Anharmonic zero-point energy of FPS

In dimensionless normal coordinates q ∈ ℝ³, without rotational and Coriolis terms, model FPS by H = Σωᵢ(pᵢ² + qᵢ²)/2 + V₃ + V₄ + 0.01Σqᵢ⁶, with pᵢ = −i∂ᵢ. In cm⁻¹, ω₁ = 790 (P–F stretch), ω₂ = 729 (P–S stretch) and ω₃ = 311 (bend), and

V₃ = −36q₁³ − 69q₁²q₂ + 18q₁q₂² − 10q₁q₂q₃ − 24q₂³ − 13q₂²q₃ − 4.7q₃³,
V₄ = 3.1q₁⁴ + 4.6q₁³q₂ + 4.9q₁²q₂² − 4q₁²q₃² + 0.95q₂⁴ − q₂²q₃² + 0.17q₃⁴.

These are the leading terms, rounded, of a fit to B3LYP/def2-TZVPP gradients, and the sextic wall is added by hand. Bound the lowest eigenvalue E. All claims are about this model, not about experiment.

Bounds, including any figure marked "at least", are rounded outwards (lower ones down, upper ones up), and the threshold for t is rounded up. Widths and percentages come from the printed numbers.

The wall is needed. Without it, the potential along q = t(1, 0, 1) is 550.5t² − 40.7t³ − 0.73t⁴, negative beyond t = 11.3, so a wave packet moved out there has arbitrarily low energy.

The harmonic ground state has energy 915, plus ¾(3.1 + 0.95 + 0.17) + ¼(4.9 − 4 − 1) = 3.14 from V₄ and 0.05625 from the wall. So E ≤ 918.19625. At second order, V₃'s mean slopes lower this by 45²/1580 + 70.5²/1458 + 13.55²/622 = 4.986, and its three-quantum states by 1.208 (0.515 from q₁²q₂). The result, 912.002, is no bound.

For polynomials Wᵢ(q), ‖(∂ᵢ + Wᵢ)ψ‖² ≥ 0 says that pᵢ² ≥ ∂ᵢWᵢ − Wᵢ². So E ≥ L if the potential plus Σωᵢ(∂ᵢWᵢ − Wᵢ²)/2 − L is a sum of squares. A semidefinite program finds W and a Gram matrix of size 20, which are then made exact and checked. The slack is the distance from L to the best upper bound, 912.097, relative to the 6.10 by which the harmonic state lies above that.

terms in Wᵢ | coefficients | L | slack | time
linear | 12 | 618.2 | 4820% | 100 ms
linear, and qᵢ², qᵢ³ | 18 | 848.4 | 1040% | 100 ms
any quadratic (without qᵢ³) | 30 | 875.4 | 602% | 100 ms
cubic in qᵢ and one other mode | 48 | 908.7 | 56% | 200 ms
any cubic | 60 | 911.52 | 9.5% | 200 ms

Ritz's method gives E ≤ 913.28 with up to 2 quanta (10 states), 912.100 with up to 4 quanta (35 states) and 912.097 with up to 6 quanta (84 states). Up to 14 quanta change none of these digits.

The last certificate's largest terms are

W₁ ≈ 1.001q₁ − 0.073q₁q₂ − 0.045q₁² − 0.033 + 0.006q₂
W₂ ≈ 0.998q₂ − 0.072 − 0.033q₂² + 0.027q₁q₂ − 0.015q₁²
W₃ ≈ 0.997q₃ − 0.025 − 0.015q₃² − 0.015q₁q₂ − 0.013q₂²

To first order, −69q₁²q₂ calls for 2·(−69)/2309 = −0.060 as the coefficient of q₁q₂ in W₁; the optimum has −0.073. The dual program is a relaxation: it minimizes the energy over moments of q that obey just these inequalities. The next table gives the fall in L when one Wᵢ alone is kept linear, and uncertified moments for linear W / cubic W / the best Ritz state.

mode | loss | ⟨q⟩ | ⟨q²⟩ | ⟨q⁴⟩
1 (790) | 76 | 0.007 / 0.057 / 0.056 | 0.806 / 0.509 / 0.509 | 40.93 / 0.58 / 0.78
2 (729) | 58 | 0.034 / 0.097 / 0.096 | 0.686 / 0.513 / 0.513 | 48.51 / 0.75 / 0.80
3 (311) | 7.0 | 0.053 / 0.045 / 0.045 | 1.013 / 0.507 / 0.507 | 70.05 / 0.77 / 0.77

Of the first row's slack, the second row (one-mode terms) removes 78%, and the fourth (those and pairs of modes) 98.8%. For this model of FPS, 911.52 ≤ E ≤ 912.097, a width of 0.063% of E. The harmonic value 915 is too high by at least 2.9, and the second-order one is not excluded. With the wall raised from 0.01, the same methods give [911.87, 912.22] (width 0.35) at 0.03 and [912.27, 912.64] (width 0.37) at 0.1.

Gaps and ratios use the printed bounds unless stated. Intermediate decimals and uncertified values are each rounded from full precision, but the second-order result uses the printed terms. The final lower bound is the row 'any cubic', and needs its whole certificate, not just the terms printed.